Temple and Schur bounds for Fe₄ as a sulfide-bridged cubane

Site 1 is Fe²⁺ (s = 2); sites 2, 3, 4 are Fe³⁺ (s = 5/2). H = Σ J Sᵢ·Sⱼ over 6 bonds (model values, cm⁻¹):
J = 400 on 2–3, 3–4
J = 350 on 2–4
J = 250 on 1–2
J = 200 on 1–3, 1–4
Bound E(S), the lowest energy of total spin S, and find the ground state's spin.

Bounds are rounded outwards (lower ones down, upper ones up), and the squared elements w and the terms of Schur's sum are rounded up. Errors and differences come from the printed numbers.

With S(…) summing spins, H is H₀ = 350 S₂·S₄ + 400 S(2,4)·S₃ + 200 S₁·S(2,3,4) plus V = 50 S₁·S₂. If S(2,4) and S(2,3,4) have spins a and b, H₀ has Kambe's levels ε = −25 a(a+1) + 100 b(b+1) + 100 S(S+1) − 5412.5. Also 50 S₁·S₂ ≥ −50×2×(5/2 + 1) = −350.

By Weyl, a sector's nth level is at least its nth ε − 350; ρ is this bound for n = 2. Its first Kambe state has ⟨H⟩ = η ≥ E, where each bond of V adds J × projection factors × the dot product of the groups it joins. V's squared elements w to other states follow from 6j symbols, and only nonzero ones are listed. Temple gives E ≥ η − Σw/(ρ − η) if η < ρ. The Schur complement gives E ≥ L if L < ρ and Σ w/(ε − 350 − L) ≤ η − L.

S = 1/2, 10 multiplets: (a, b) = (4, 3/2) at ε = −5462.5, (3, 3/2) at −5262.5, (5, 5/2) at −5212.5, (2, 3/2) at −5112.5, …
  η = −5462.5 + 50×(−9/2) = −5687.5, and ρ = −5612.5.
  To (3, 3/2) at −5262.5: w = 50²×27/7 < 9643
  To (5, 5/2) at −5212.5: w = 50²×11/18 < 1528
  To (4, 5/2) at −4962.5: w = 50²×1/2 = 1250
  To (3, 5/2) at −4762.5: w = 50²×2/63 < 79.37
  Temple: E ≥ −5687.5 − 12500.37/75 ≥ −5854.2, worse than Weyl's −5812.5.
  Schur: L = −5762.4 works, as 9643/149.9 + 1528/199.9 + 1250/449.9 + 79.37/649.9 ≤ 64.33 + 7.65 + 2.78 + 0.13 = 74.89 ≤ 74.9.

S = 3/2, 17 multiplets: (a, b) = (3, 1/2) at ε = −5262.5, (4, 3/2) at −5162.5, (2, 1/2) at −5112.5, (3, 3/2) at −4962.5, …
  η = −5262.5 + 50×(4/3)×(−3/2) = −5362.5, and ρ = −5512.5.
  To (4, 3/2) at −5162.5: w = 50²×30/7 < 10715
  To (2, 1/2) at −5112.5: w = 50²×27/4 = 16875
  To (3, 3/2) at −4962.5: w = 50²×5/2 = 6250
  To (2, 3/2) at −4812.5: w = 50²×27/28 < 2411
  Temple fails, as η ≥ ρ.
  Schur: L = −5611.1 works, as 10715/98.6 + 16875/148.6 + 6250/298.6 + 2411/448.6 ≤ 108.68 + 113.56 + 20.94 + 5.38 = 248.56 ≤ 248.6.

Diagonalization certifies −5725.713 ≤ E(1/2) ≤ −5725.712. Errors from that upper end, relative to η − E ≈ −5687.5 + 5725.712 = 38.212, with Schur and Ritz keeping the lowest Kambe states exactly:
  Weyl: ≥ −5812.5 (227%)
  Temple: ≥ −5854.2 (336%)
  1 state: ≥ −5762.4 (96.0%), ≤ −5687.5 (100%)
  2 states: ≥ −5732.4 (18%), ≤ −5715.2 (28%)
  3 states: ≥ −5730.1 (11%), ≤ −5721.9 (10%)
  5 states: ≥ −5725.771 (0.15%), ≤ −5725.04 (1.8%)
  9 states: ≥ −5725.713 (<0.01%), ≤ −5725.709 (<0.01%)
Second-order perturbation theory, −5687.5 − 9643/200 − 1528/250 − 1250/500 − 79.37/700 ≈ −5744.4, is too low by 49% of η − E.

For other spins Weyl gives E(5/2) ≥ −5112.5 from (3, 1/2), E(7/2) ≥ −4312.5 from (4, 3/2), E(9/2) ≥ −3162.5 from (5, 5/2), and no less for the rest. So S = 1/2 is lowest, by between −5611.1 + 5725.712 = 114.612 and −5362.5 + 5725.713 = 363.213 cm⁻¹.